Two-electron density-matrix bounds for triplet ozone (O₃) with O1–O2–O3 at 90°, (6e, 6o)

The model geometry, chosen for the triplet, is C2v, with these bond lengths in Å: O1–O2, O2–O3 1.27. Angle: O1–O2–O3 131°. From there the angle O1–O2–O3 is set to 90°. H is the Coulomb Hamiltonian of 6 electrons in the 6 natural orbitals of a ³B₁ CASSCF/cc-pVDZ solution, with 9 inner orbitals (4 a₁, 1 a₂, 1 b₁, 3 b₂) kept full. This finite model is defined by its integrals in double precision, and its lower bounds say nothing about the continuum.

Orbitals (C2v labels; main atomic weights):
1 (a₁): σ(O–O); O1/O3 2p 51%, O2 2p 44%
2 (b₂): σ(O–O); O2 2p 52%, O1/O3 2p 46%
3 (a₁): in-plane π*(O–O); O1/O3 2p 84%, O2 2p 14%
4 (b₁): π*(O–O); O2 2p 52%, O1/O3 2p 48%
5 (b₂): σ*(O–O); O1/O3 2p 50%, O2 2p 38%
6 (a₁): σ*(O–O); O1/O3 2p 47%, O2 2p 24%

The determinant Φ with occupations |221100⟩ and unpaired spins up lies at −224.1045 hartree. E is H's lowest triplet eigenvalue, in millihartree (mEh) from there, and −E will be called the correlation energy. How closely does each positivity condition bound E, and what does it forbid?

Energy bounds are rounded outwards (lower ones down, upper ones up). The gaps and percentages that follow come from the printed numbers, and are rounded down where marked ≥.

⟨H⟩ is linear in the one- and two-electron density matrices (the moments), so its minimum under conditions that every state obeys is a lower bound, here certified in interval arithmetic. The minimizing moments are called the optimum. With annihilators a, occupations n = a†a and their total N, ⟨B†B⟩ ≥ 0 for any linear combination B of monomials aa (D), a†a† (Q) or a†a (G). For aaa (T1) or a†aa (T2), the three-electron terms cancel in ⟨B†B + BB†⟩ ≥ 0. With S_z = S = 1, the sum rules are ⟨X(N↑ − 4)⟩ = ⟨X(N↓ − 2)⟩ = ⟨XS₊⟩ = 0 for X = 1 or a†a. They fix 6 ↑↑, 8 ↑↓ and 1 ↓↓ electron pairs, and 1, 8 and 6 hole pairs. The 314 distinct moments fill blocks of these sizes.
operators | A₁ | A₂ | B₁ | B₂
D, Q, ΔS_z = 0 | 14 | 4 | 6 | 12
D, Q, ΔS_z = ±1 | 4 | 2 | 3 | 6
G, ΔS_z = 0 | 28 | 8 | 12 | 24
G, ΔS_z = ±1 | 14 | 4 | 6 | 12
T1, ΔS_z = ±1/2 | 27 | 18 | 17 | 28
T1, ΔS_z = ±3/2 | 4 | 6 | 4 | 6
T2, ΔS_z = ±1/2 | 99 | 54 | 57 | 96
T2, ΔS_z = ±3/2 | 27 | 18 | 17 | 28

H couples Φ by V = 235 mEh to a function with occupations |111111⟩ that lies Δ = 2258 above it, so those two alone reach about Δ/2 − √(V² + Δ²/4) = −24. Full CI (51 ³B₁ functions) gives a state Ψ with the leading weights |221100⟩ 0.965, |111111⟩ 0.0092, |201120⟩ 0.0082, |021102⟩ 0.0042, |112110⟩ 0.0031, |211110⟩ 0.0026 and occupations 1.974, 1.962, 1.002, 1.000, 0.036, 0.027. Ψ proves E ≤ −71.8757 and is numerically exact, so a lower bound's gap to that is its own slack. Among cheaper upper bounds, CISD (32 functions) gives −70.54 and CISDT (48 functions) gives −70.85, with excitations counted by orbital occupations.

In the ladder, Pauli caps each spin orbital at one electron. An eigenvalue is the least value of a condition's mean square over B with coefficients of norm 1, and the last column has those below −10⁻⁵ of the next two conditions, at each optimum.
conditions | E ≥ | gap | gap over −E | seconds | eigenvalues
D | −1838 | 1766.1243 | 2457% | 0.04 | Q −1.8, G −5.9
D+Pauli | −1183 | 1111.1243 | 1546% | 0.04 | Q −1.0, G −2.6
DQ | −225.1 | 153.2243 | 213% | 0.04 | G −0.33, T1 −0.13
DG | −75.56 | 3.6843 | 5.1% | 0.07 | Q −0.0068, T1 −0.0068
DQG | −74.46 | 2.5843 | 3.6% | 0.1 | T1 −0.0034, T2 −0.0050
DQG+T1 | −72.604 | 0.7283 | 1.0% | 0.2 | T2 −0.00044
DQG+T2 | −71.9890 | 0.1133 | 0.16% | 0.7 | T1 −0.00001
DQG+T1+T2 | −71.9866 | 0.1109 | 0.15% | 0.8 | –

D alone lets orbital 2 [σ(O–O)] hold 2.74 electrons, and Pauli closes 37% of the D gap.

The D+Pauli optimum violates Q, for example on orbitals 2 [σ(O–O)] and 3 [in-plane π*(O–O)]. For B = a†₂↑a†₃↑, B†B = (1−n₂↑)(1−n₃↑) = 1 − n₂↑ − n₃↑ + n₂↑n₃↑ has the rounded mean 0.000 in Ψ, but −0.996 in that optimum. In all, Q closes 86% of the D+Pauli gap. Imposing this inequality alone gives E ≥ −1178, or 0.5% of the gain from Q. All of Q on these 2 orbitals gives E ≥ −1159, or 2.5% of that gain.

The DQ optimum violates G, for example on orbitals 3 [in-plane π*(O–O)] and 4 [π*(O–O)]. For B = a†₃↑a₄↓, B†B = (1−n₃↑)n₄↓ = n₄↓ − n₃↑n₄↓ has the rounded mean 0.000 in Ψ, but −0.080 in that optimum. In all, G closes 98% of the DQ gap. Imposing this inequality alone gives E ≥ −220.7, or 2.9% of the gain from G. All of G on these 2 orbitals gives E ≥ −214.0, or 7.4% of that gain.

The DG optimum violates Q, for example on orbitals 1, 2 [σ(O–O)] and 5, 6 [σ*(O–O)]. Take B₁ = a†₆↑a†₆↓, B₂ = a†₅↑a†₅↓, B₃ = a†₂↑a†₂↓ and B₄ = a†₁↑a†₁↓.
rounded mean of | Ψ | DG
B₁†B₁ = (1−n₆↑)(1−n₆↓) = 1 − n₆↑ − n₆↓ + n₆↑n₆↓ | 0.9794 | 0.9807
B₂†B₂ = (1−n₅↑)(1−n₅↓) = 1 − n₅↑ − n₅↓ + n₅↑n₅↓ | 0.9737 | 0.9752
B₃†B₃ = (1−n₂↑)(1−n₂↓) = 1 − n₂↑ − n₂↓ + n₂↑n₂↓ | 0.0105 | 0.0115
B₄†B₄ = (1−n₁↑)(1−n₁↓) = 1 − n₁↑ − n₁↓ + n₁↑n₁↓ | 0.0061 | 0.0072
B₁†B₂ = a₆↓a₆↑a†₅↑a†₅↓ = a†₅↑a†₅↓a₆↓a₆↑ | 0.0050 | 0.0069
B₁†B₃ = a₆↓a₆↑a†₂↑a†₂↓ = a†₂↑a†₂↓a₆↓a₆↑ | −0.0346 | −0.0446
B₁†B₄ = a₆↓a₆↑a†₁↑a†₁↓ = a†₁↑a†₁↓a₆↓a₆↑ | −0.0647 | −0.0823
B₂†B₃ = a₅↓a₅↑a†₂↑a†₂↓ = a†₂↑a†₂↓a₅↓a₅↑ | −0.0905 | −0.1045
B₂†B₄ = a₅↓a₅↑a†₁↑a†₁↓ = a†₁↑a†₁↓a₅↓a₅↑ | −0.0196 | −0.0300
B₃†B₄ = a₂↓a₂↑a†₁↑a†₁↓ = a†₁↑a†₁↓a₂↓a₂↑ | 0.0031 | 0.0013
For B = B₁ + B₂ + 6B₃ + 5B₄, the last column gives ⟨B†B⟩ = 0.9807 + 0.9752 + 36×0.0115 + 25×0.0072 + 2×0.0069 − 12×0.0446 − 10×0.0823 − 12×0.1045 − 10×0.0300 + 60×0.0013 = −0.2705, against 0.3354 in Ψ. In all, Q closes 30% of the DG gap. Imposing this 4×4 block alone gives E ≥ −75.07, or 45% of the gain from Q. All of Q on these 4 orbitals gives E ≥ −74.72, or 76% of that gain.

The DQG optimum violates T1, for example on orbitals 1, 2 [σ(O–O)], 3 [in-plane π*(O–O)] and 5, 6 [σ*(O–O)]. Take B₁ = a₆↑a₅↓a₃↓, B₂ = a₆↑a₂↓a₁↓ and B₃ = a₅↓a₂↓a₂↑ (braces are anticommutators).
rounded mean of | Ψ | DQG
{B₁†, B₁} = n₃↓n₅↓n₆↑ + (1−n₃↓)(1−n₅↓)(1−n₆↑) = 1 − n₃↓ − n₅↓ − n₆↑ + n₃↓n₅↓ + n₃↓n₆↑ + n₅↓n₆↑ | 0.9704 | 0.9688
{B₂†, B₂} = n₁↓n₂↓n₆↑ + (1−n₁↓)(1−n₂↓)(1−n₆↑) | 0.0034 | 0.0033
{B₃†, B₃} = n₂↑n₂↓n₅↓ + (1−n₂↑)(1−n₂↓)(1−n₅↓) | 0.0026 | 0.0010
{B₁†, B₂} = [n₆↑ + (1−n₆↑)]a†₃↓a†₅↓a₂↓a₁↓ = a†₃↓a†₅↓a₂↓a₁↓ | 0.0431 | 0.0490
{B₁†, B₃} = −[n₅↓ + (1−n₅↓)]a†₃↓a†₆↑a₂↓a₂↑ = −a†₃↓a†₆↑a₂↓a₂↑ | 0.0260 | 0.0288
{B₂†, B₃} = [n₂↓ + (1−n₂↓)]a†₁↓a†₆↑a₅↓a₂↑ = a†₁↓a†₆↑a₅↓a₂↑ | −0.0003 | −0.0010
For B = B₁ − 8B₂ − 9B₃, the last column gives ⟨B†B + BB†⟩ = 0.9688 + 64×0.0033 + 81×0.0010 − 16×0.0490 − 18×0.0288 − 144×0.0010 = −0.1854, against 0.1978 in Ψ. In all, T1 closes 72% of the DQG gap. Imposing this 3×3 block alone gives E ≥ −74.38, or 4.3% of the gain from T1. All of T1 on these 5 orbitals gives E ≥ −72.631, or 99% of that gain.

The DQG optimum violates T2, for example on orbitals 1, 2 [σ(O–O)], 3 [in-plane π*(O–O)] and 5, 6 [σ*(O–O)]. Take B₁ = a†₂↑a₅↓a₃↓, B₂ = a†₂↑a₂↓a₁↓ and B₃ = a†₆↑a₅↓a₂↓.
rounded mean of | Ψ | DQG
{B₁†, B₁} = (1−n₂↑)n₃↓n₅↓ + n₂↑(1−n₃↓)(1−n₅↓) = n₂↑ − n₂↑n₃↓ − n₂↑n₅↓ + n₃↓n₅↓ | 0.9724 | 0.9731
{B₂†, B₂} = n₁↓(1−n₂↑)n₂↓ + (1−n₁↓)n₂↑(1−n₂↓) | 0.0035 | 0.0026
{B₃†, B₃} = n₂↓n₅↓(1−n₆↑) + (1−n₂↓)(1−n₅↓)n₆↑ | 0.0027 | 0.0012
{B₁†, B₂} = [(1−n₂↑) + n₂↑]a†₃↓a†₅↓a₂↓a₁↓ = a†₃↓a†₅↓a₂↓a₁↓ | 0.0431 | 0.0490
{B₁†, B₃} = [n₅↓ + (1−n₅↓)]a†₃↓a†₆↑a₂↓a₂↑ = a†₃↓a†₆↑a₂↓a₂↑ | −0.0260 | −0.0288
{B₂†, B₃} = −[n₂↓ + (1−n₂↓)]a†₁↓a†₆↑a₅↓a₂↑ = −a†₁↓a†₆↑a₅↓a₂↑ | 0.0003 | 0.0010
For B = B₁ − 9B₂ + 9B₃, the last column gives ⟨B†B + BB†⟩ = 0.9731 + 81×0.0026 + 81×0.0012 − 18×0.0490 − 18×0.0288 − 162×0.0010 = −0.2815, against 0.1822 in Ψ. In all, T2 closes 96% of the DQG gap. Imposing this 3×3 block alone gives E ≥ −74.37, or 3.6% of the gain from T2. All of T2 on these 5 orbitals gives E ≥ −72.131, or 94% of that gain.

The DQG+T1 optimum violates T2, for example on orbitals 3 [in-plane π*(O–O)], 4 [π*(O–O)] and 6 [σ*(O–O)]. Take B₁ = a†₃↓a₄↓a₄↑ and B₂ = a†₆↓a₄↓a₄↑.
rounded mean of | Ψ | DQG+T1
{B₁†, B₁} = (1−n₃↓)n₄↑n₄↓ + n₃↓(1−n₄↑)(1−n₄↓) = n₃↓ − n₃↓n₄↑ − n₃↓n₄↓ + n₄↑n₄↓ | 0.000000 | 0.000006
{B₂†, B₂} = n₄↑n₄↓(1−n₆↓) + (1−n₄↑)(1−n₄↓)n₆↓ | 0.000000 | −0.000003
{B₁†, B₂} = −[n₄↑n₄↓ − (1−n₄↑)(1−n₄↓)]a†₆↓a₃↓ = (1 − n₄↑ − n₄↓)a†₆↓a₃↓ | 0.000000 | −0.000011
The last column's −0.000003 for B₂ is already impossible, and the cross term makes it worse. For B = B₁ + B₂, ⟨B†B + BB†⟩ = 0.000006 − 0.000003 − 2×0.000011 = −0.000019, against 0.000000 in Ψ. In all, T2 closes 85% of the DQG+T1 gap. Imposing this 2×2 block alone gains next to nothing. All of T2 on these 3 orbitals gains next to nothing.

The optima's moments, here and above, are uncertified. In this selection, n with no arrow counts both spins, and S is an orbital's spin.
rounded mean of | Ψ | DQG+T1+T2 | DQG+T1 | DQG | DQ
n₁ | 1.974 | 1.973 | 1.973 | 1.971 | 1.890
n₂ | 1.962 | 1.962 | 1.961 | 1.959 | 1.884
n₃ | 1.002 | 1.002 | 1.002 | 1.003 | 1.002
n₄ | 1.000 | 1.000 | 1.000 | 1.000 | 0.998
n₅ | 0.036 | 0.036 | 0.036 | 0.038 | 0.116
n₆ | 0.027 | 0.027 | 0.028 | 0.029 | 0.110
a†₅↑a†₅↓a₂↓a₂↑ | −0.090 | −0.090 | −0.091 | −0.098 | −0.232
a†₆↑a†₆↓a₁↓a₁↑ | −0.065 | −0.065 | −0.065 | −0.073 | −0.199
a†₆↑a†₆↓a₂↓a₂↑ | −0.035 | −0.035 | −0.035 | −0.036 | −0.036
S₃·S₄ | 0.246 | 0.246 | 0.246 | 0.245 | 0.136
S₅·S₆ | −0.007 | −0.007 | −0.007 | −0.005 | −0.003

So −71.9866 ≤ E ≤ −71.8757. CISD provably holds at least 70.54/74.46 ≥ 94.7% of the correlation energy by DQG, and 70.54/71.9866 ≥ 97.9% by DQG+T1+T2.